The ³N terms of g¹⁰ with Coulomb repulsion on a sphere: a test of Hund's first rule by pair counting

Ten electrons occupy the 18 states of one l = 4 shell, without spin–orbit coupling. With n_λ the number of pairs of orbital angular momentum λ,
H = 100 n₀ + 17 n₁ + 20 n₂ − 7 n₃ − n₄ − 17 n₅ − 6 n₆ − 18 n₇ + 20 n₈,
scaled and rounded from Coulomb repulsion on a sphere's surface, less its monopole part. Bound E, the lowest of the 32 ³N terms, and compare it with the term that Hund's rules pick.

Bounds are rounded outwards (lower ones down, upper ones up), the certificate's collected terms down, and the distance to Hund's term up. Gaps and percentages come from the printed numbers.

Hund's term ⁹G occurs once and contains the determinant with m = 4, …, −4 up and m = 4 down. That has n₀ = 1/9, n₁ = 10/3, n₂ = 5/9, n₃ = 70/9, n₄ = 1, n₅ = 110/9, n₆ = 13/9, n₇ = 50/3 and n₈ = 17/9, so E(⁹G) ≈ −455.22.

Minimizing ⟨H⟩ over mean n_λ ≥ 0, under conditions that every state obeys, bounds E from below. Of the 45 pairs, spin 1 makes Y = n₁ + n₃ + n₅ + n₇ = S(S + 1)/2 + 3·10·8/8 = 31 triplets. L = 10 fixes X = 2 n₁ + 6 n₂ + 12 n₃ + 20 n₄ + 30 n₅ + 42 n₆ + 56 n₇ + 72 n₈ at 110 + 10·8·20 = 1710. So E ≥ −618.4, at n₅ = 307/13, n₆ = 14 and n₇ = 96/13. The squares of the charge and spin multipoles of rank k ≤ 8 can't be negative: G_k = 10 + 2 Σ R_k n_λ ≥ 0 and G′_k = 30 + 2 (Σ_(λ odd) − 3 Σ_(λ even)) R_k n_λ ≥ 0, with the 6j symbol R_k = 9(−1)^λ{4 4 λ; 4 4 k}. The eight holes form pairs too. In a channel of w = 2λ + 1 (singlet) or 3(2λ + 1) (triplet) states, reordering the operators counts h_λ = n_λ + w(1 − 2·10/18) ≥ 0 of them, so n₀ ≥ 1/9, n₁ ≥ 1, n₂ ≥ 5/9, n₃ ≥ 7/3, n₄ ≥ 1, n₅ ≥ 11/3, n₆ ≥ 13/9, n₇ ≥ 5 and n₈ ≥ 17/9. With v particles unpaired (the seniority), the quasi-spin Casimir gives n₀ = (10 − v)(10 − v)/36. The levels divide into 2 with v = 4, 12 with v = 6 and 18 with v = 8, so n₀ ≤ 1.

Each step imposes the violated condition that raises the bound most. Only the closest runners-up are named, and bounds come from the unrounded minima.
1. G₂ = 10 + (1540 n₀ + 1309 n₁ + 883 n₂ + 334 n₃ − 230 n₄ − 665 n₅ − 791 n₆ − 392 n₇ + 784 n₈)/770 is −28.5 there. Imposing G₂ ≥ 0 gives E ≥ −447.9, at n₃ ≈ 8.610, n₄ ≈ 12.599, n₇ ≈ 22.390 and n₈ ≈ 1.401. In its place, n₈ ≥ 17/9 would give −567.1, G′₆ (which was −8.3) would give −580.2 and n₁ ≥ 1 would give −585.5.
2. G₄ = 10 + (2002 n₀ + 1001 n₁ − 299 n₂ − 949 n₃ − 467 n₄ + 581 n₅ + 721 n₆ − 784 n₇ + 196 n₈)/1001 is −21.3 there. Imposing G₄ ≥ 0 gives E ≥ −370.6, at n₁ ≈ 3.65, n₃ ≈ 10.28, n₆ ≈ 12.82, n₇ ≈ 17.07 and n₈ ≈ 1.18. In its place, n₅ ≥ 11/3 would give −421.3, G′₇ (which was −8.8) would give −426.2 and G′₃ (which was −26) would give −427.0.
3. Imposing n₀ ≥ 1/9 gives E ≥ −363.8, at n₀ = 1/9, n₁ ≈ 3.55, n₃ ≈ 10.26, n₆ ≈ 12.76, n₇ ≈ 17.19 and n₈ ≈ 1.13. In its place, n₅ ≥ 11/3 would give −366.3.
4. Imposing n₅ ≥ 11/3 gives E ≥ −359.4, at n₀ = 1/9, n₁ ≈ 1.51, n₃ ≈ 11.99, n₅ = 11/3, n₆ ≈ 10.72, n₇ ≈ 13.83 and n₈ ≈ 3.17. In its place, G₃ (which was −11) would give −359.5.
5. Imposing n₂ ≥ 5/9 gives E ≥ −358.5, at n₀ = 1/9, n₁ ≈ 1.65, n₂ = 5/9, n₃ ≈ 11.13, n₅ = 11/3, n₆ ≈ 10.51, n₇ ≈ 14.55 and n₈ ≈ 2.83. In its place, G′₄ (which was −14) would give −358.7.
6. G′₄ = 30 − (6006 n₀ − 1001 n₁ − 897 n₂ + 949 n₃ − 1401 n₄ − 581 n₅ + 2163 n₆ + 784 n₇ + 588 n₈)/1001 is −12.7 there. Imposing G′₄ ≥ 0 gives E ≥ −357.9, at n₀ = 1/9, n₁ ≈ 3.07, n₂ = 5/9, n₃ ≈ 7.28, n₄ ≈ 3.05, n₅ = 11/3, n₆ ≈ 8.30, n₇ ≈ 16.98 and n₈ ≈ 1.98. In its place, G₃ (which was −1.5) would give −357.9.
7. G₃ = 10 − (770 n₀ + 539 n₁ + 167 n₂ − 191 n₃ − 365 n₄ − 245 n₅ + 119 n₆ + 392 n₇ − 196 n₈)/385 is −4.8 there. Imposing G₃ ≥ 0 gives E ≥ −356.3, at n₀ = 1/9, n₁ ≈ 2.09, n₂ = 5/9, n₃ ≈ 8.46, n₄ ≈ 2.65, n₅ ≈ 5.10, n₆ ≈ 7.80, n₇ ≈ 15.35 and n₈ ≈ 2.89.
Now all 25 hold. For a certificate, subtract the conditions with rounded multipliers, collect terms, and give all 45 pairs the lowest coefficient:
H ≥ H − 13.13 G₂ − 4.116 G₄ − 63.22 h₀ − 2.245 h₂ − 0.1374 G′₄ − 0.3373 G₃ + 12.94 (Y − 31) − 0.02702 (X − 1710)
≥ −526.620 + 3.787 n₀ + 3.783 n₁ + 3.788 n₂ + 3.785 n₃ + 3.789 n₄ + 3.785 n₅ + 3.789 n₆ + 3.786 n₇ + 3.788 n₈
≥ −526.620 + 45·3.783 ≥ −356.4. The unrounded certificate, which isn't printed, proves the stronger −356.3.

The best ³N vector in 164 determinants, with n_λ ≈ 0.13, 2.54, 0.93, 6.35, 2.86, 8.67, 5.75, 13.44, 4.33, gives E ≤ −309.6. Its excess of 46.8 over −356.4 comes from the certificate's terms (multiplier times value in the unrounded state), led by 13.13·1.72 for G₂ (48%), 4.116·4.67 for G₄ (41%), 0.1374·10.1 for G′₄ (3%), 0.3373·3.90 for G₃ (3%) and 63.22·0.0186 for h₀ (3%). The linear program (5 ms) leaves a gap of 32% of 145.7, that vector's distance to ⁹G. For O cubic in the fermion operators, O†O + OO† ≥ 0 has no three-body part. These T1 and T2 conditions (0.1 s) raise the bound to −331.7 (gap 15%).
So 123.5 ≤ E − E(⁹G) ≤ 145.7, with the lower bound from the run with T1 and T2, whose own certificate isn't printed. The ³N terms obey Hund's first rule, as is proved from step 1 on.

Lower and upper bounds on the lowest term of each of these types, measured from ⁹G:
term | how many | linear program | + T1, T2 | at most
³I | 48 | 97.1 | 121.0 | 144.0
³K | 52 | 97.5 | 121.5 | 144.5
³L | 43 | 97.9 | 122.1 | 142.6
³M | 42 | 98.4 | 122.7 | 145.8
³N | 32 | 98.9 | 123.5 | 145.7
³O | 29 | 99.5 | 124.3 | 146.3
³Q | 20 | 100.2 | 125.3 | 148.8
³R | 17 | 100.9 | 126.3 | 148.1
³T | 10 | 101.6 | 127.6 | 143.1